The saturation field of a spin-½ Heisenberg strip with four sites and one heptagon per cell

Each cell n ∈ ℤ has spins aₙ, bₙ, cₙ and dₙ of length ½ (ħ = 1), and

H = H₀ − h Sᶻ_total, with H₀ = Σₙ [−aₙ·bₙ − bₙ·aₙ₊₁ − aₙ·dₙ − cₙ·aₙ₊₁ + dₙ·cₙ₊₁].

Bracket h_sat, the least h at which the polarized state is a ground state.

Bounds are rounded outwards (lower ones down, upper ones up), but values after ≈ are rounded to the nearest. Excesses come from the printed numbers.

The polarized state has ⟨H₀⟩ = −4 × 1/4 + 1/4 = −0.75 per cell. A magnon (one spin lowered by a step) of momentum k costs an eigenvalue of h + T, where the Hermitian matrix T has

T_aa = 2, T_bb = 1, T_cc = 0, T_dd = 0, T_ab = −0.5 (1 + e^(−ik)), T_ac = −0.5 e^(−ik), T_ad = −0.5, T_bc = 0, T_bd = 0, T_cd = 0.5 e^(−ik).

With u = cos k, det(h + T) = h⁴ + 3h³ − 0.5uh² + 0.75h² + 0.5u²h − 1.5h + 0.5u² + 0.125u − 0.625. This is h(h − 0.5)(h² + 3.5h + 2) at k = 0 and (h + 1)(h − 0.5)(h² + 2.5h + 0.5) at k = π. Over all k, the largest root in h occurs at k ≈ 0.477π. Below it a magnon lowers the energy, so h_sat ≥ h₁ ≈ 0.707949.

For each spin let ν = ½ − Sᶻ and β = S⁺. Then, summing the quadratic form over sites, H = const + β†(h + T)β + V, with

V = Σₙ [−ν(aₙ)ν(bₙ) − ν(bₙ)ν(aₙ₊₁) − ν(aₙ)ν(dₙ) − ν(cₙ)ν(aₙ₊₁) + ν(dₙ)ν(cₙ₊₁)].

Magnons attract through ν(aₙ)ν(bₙ), ν(bₙ)ν(aₙ₊₁), ν(aₙ)ν(dₙ) and ν(cₙ)ν(aₙ₊₁), so h₁ might not suffice.

From above, H is the sum of the translates of

K = −a₂·b₂ − b₂·a₃ − a₂·d₂ − c₂·a₃ + d₁·c₂ − h[(1/2) (aᶻ₂ + aᶻ₃ + dᶻ₁ + dᶻ₂) + bᶻ₂ + cᶻ₂],

whose polarized state lies below all its states with 1, 2, 3 and 4 magnons beyond h ≈ 1.402, 0.680, 0.441 and 0.325 respectively (no larger number needs more than the highest of these), so h_sat ≤ 1.402. Longer runs of sites in the order a₁, b₁, c₁, d₁, a₂, …, and added terms that cancel between translates, give these upper bounds:

best cluster tried of each length | equal shares | best terms added | excess over 0.70794 | time
d₁…a₃ | 1.402 | 0.7093 | 0.19% | 0.05 s
b₁…d₂ | 2.00001 | 0.70807 | 0.018% | 0.08 s
a₁…d₂ | 1.817 | 0.70803 | 0.013% | 0.2 s
d₁…d₃ | 1.052 | 0.70795 | 0.0014% | 0.6 s

So 0.70794 ≤ h_sat ≤ 0.70795, which is within 0.00001 of h₁. The upper bound comes from the row d₁…d₃, by a separate certificate that is not printed.

With coupling g on dₙ·cₙ₊₁, the cluster d₁…d₃ confirms each h₁ as h_sat to 0.00001:

g | h₁ | reached at
0.25 | 0.0766 | k ≈ 0.386π
0.5 | 0.2710 | k ≈ 0.447π
1.5 | 1.1704 | k ≈ 0.486π
2 | 1.6448 | k ≈ 0.491π
3 | 2.6118 | k ≈ 0.495π